Local-energy lower bounds in the M = 0⁺ sector of charges −2, −1, +3 with masses 2, 1, 12 in a plane

Particles 1, 2 and 3 have charges −2, −1, +3 and masses 2, 1, 12, and move in a continuous plane, with 1/r potentials. With ħ = 1,
H = p₁²/4 + p₂²/2 + p₃²/24 − 6/r₁ − 3/r₂ + 2/r₁₂,
where r₁ and r₂ are measured from particle 3 and p₃ = −p₁ − p₂.
The M = 0⁺ sector has angular momentum 0 and even parity under reflection. Its continuum starts at E∞ = −864/7, the 1s energy of the pair (1, 3), whose reduced mass is 12/7. Bound the bottom E₁ of its spectrum from below without knowing any higher level, with gaps relative to the binding energy B = E∞ − E₁.

Bounds and the final range are rounded outwards (lower ends down, upper ends up). Gaps come from the printed numbers.

Barta's inequality. Take φ = exp(−S), which needn't be normalizable. Writing ψ = φf gives ⟨H⟩ = ∫ |φ|² Σᵢ|∇ᵢf|²/(2mᵢ) + ⟨Hφ/φ⟩, so E₁ is at least the infimum of the local energy Hφ/φ = V + Σᵢ(ΔᵢS − |∇ᵢS|²)/(2mᵢ). The poles of the potential V cancel if S's slope in each distance is exactly that pair's reduced mass times its attraction, divided by ½ (in a plane), here (12/7) × 6/0.5, (12/13) × 3/0.5 and −(2/3) × 2/0.5. That gives S₀ = (144/7)r₁ + (72/13)r₂ − (8/3)r₁₂ and, with θᵢ the angle at particle i,
Hφ/φ = −39688/273 + (192/7) cos θ₁ + (192/13) cos θ₂ − (864/91) cos θ₃.
This is least on a straight line, since a stationary triangle would need all three cosines' coefficients to share a strict sign. With particle 1, 2 or 3 in the middle it is −45736/273, −38824/273 or −25576/273, so E₁ ≥ −45736/273. Dropping the repulsion and p₃² gives −162, which is better. From above, 140 Hylleraas terms give E₁ ≤ −125.642, which sets the scale B ≈ 2.213.

Cubic corrections. Take S = S₀ + P/(ℓ² + r₁² + r₂²) with ℓ = 0.1, where the cubic P leaves those slopes unchanged wherever two particles meet. Hφ/φ is concave in P, so the best P solves a convex problem. Its terms were dropped one at a time, always the one least missed on a sample of triangles. The table admits them in the reverse order, and gives the best bound so far:
term added | E₁ ≥ | gap/B
r₂(r₁² − r₁₂²) | −45736/273 | 19
r₁₂² | −155.8 | 14
r₁³ | −139.9 | 6.4
r₂³ | −138.4 | 5.8
[r₁r₂(r₁ + r₂ − r₁₂) + r₁₂(r₁² + r₂²)/2] | −138.2 | 5.7
r₁₂³ | −137.5 | 5.4
r₁(r₂² − r₁₂²) | −135.08 | 4.3
r₂² | −134.06 | 3.8
r₁² | −133.25 | 3.4
r₁₂(r₁² − r₂²) | −133.07 | 3.4
With all the terms, ℓ = 0.02 gives −136.6, ℓ = 0.05 gives −133.79 and ℓ = 0.4 gives −139.2.

Certificates. Clearing denominators turns Hφ/φ − E into a polynomial of degree 11, and its Bernstein coefficients are checked to be nonnegative on boxes of size and shape that cover all triangles, however large. With P's coefficients rounded, which can cost a little,
P = 0.2r₁₂² − 1.7r₂(r₁² − r₁₂²) proves E₁ ≥ −156.1;
P = 0.128r₁₂² − 1.81r₁³ − 1.36r₂(r₁² − r₁₂²) proves E₁ ≥ −140;
P = 0.177r₁² + 0.0921r₂² + 0.0721r₁₂² − 3.47r₁³ − 1.57r₂³ − 0.929r₁₂³ − 1.21r₁(r₂² − r₁₂²) − 2.4r₂(r₁² − r₁₂²) + 2.03[r₁r₂(r₁ + r₂ − r₁₂) + r₁₂(r₁² + r₂²)/2] proves E₁ ≥ −133.31. On a few triangles, the local energy of S₀ compares as follows with that for the last P, whose three parts use the unrounded slopes:
r₁, r₂, r₁₂ | Hφ/φ for S₀ | S's three slopes | V | terms linear in S | quadratic term | Hφ/φ
0.03, 0.06, 0.09 | −93.7 | 20.6, 6.13, −1.03 | −227.78 | 244.54 | −117.71 | −100.95
0.03, 0.15, 0.18 | −93.7 | 20.4, 4.43, 0.116 | −208.89 | 205.01 | −126.17 | −130.05
0.06, 0.03, 0.03 | −142.2 | 19.5, 5.72, −1.88 | −133.3 | 152.1 | −133.5 | −114.7
0.06, 0.09, 0.12 | −111.2 | 19.5, 5.50, −0.485 | −116.7 | 109.9 | −119.9 | −126.7
0.06, 0.3, 0.3 | −129.1 | 20.2, 3.51, 0.484 | −103.3 | 101.6 | −128.5 | −130.2
0.12, 0.15, 0.03 | −167.5 | 18.9, 5.11, −1.96 | −3.3 | 20.6 | −137.7 | −120.4
0.15, 0.06, 0.12 | −130.8 | 17.2, 6.15, −0.907 | −73.3 | 82.2 | −107.3 | −98.4
0.18, 0.24, 0.3 | −117.1 | 17.7, 5.01, 0.0570 | −39.17 | 30.52 | −105.27 | −113.92

What holds the cubic bound down at ℓ = 0.1. The dual optimum (uncertified) is a distribution over the triangles where Hφ/φ is least. Each row merges nearby triangles and shows the heaviest:
weight | r₁, r₂, r₁₂
52% | 0.048, 0.158, 0.188
18% | infinitely large, as ≈ 0 : 1.00 : 1.00 (flat)
12% | 0.0373, 0.0373, ≈ 0 (flat)
8% | 0.008, 0.115, 0.107 (flat)
8% | infinitely large, as 1.00 : 1.00 : ≈ 0 (flat)
1% | 0.0715, ≈ 0, 0.0715 (flat)
1% | all others

Higher degrees. Take S = S₀ + P/(ℓ² + r₁² + r₂²)ⁿ, with P of degree 2n + 1 and ℓ from a coarse scan:
n | coefficients | ℓ | E₁ ≥ | gap/B | seconds
1 | 10 | 0.1 | −133.07 | 3.4 | 1
2 | 40 | 0.07 | −126.68 | 0.47 | 9
3 | 98 | 0.1 | −125.857 | 0.097 | 40
So −125.857 ≤ E₁ ≤ −125.642. The binding energy lies between 2.213 and 2.429.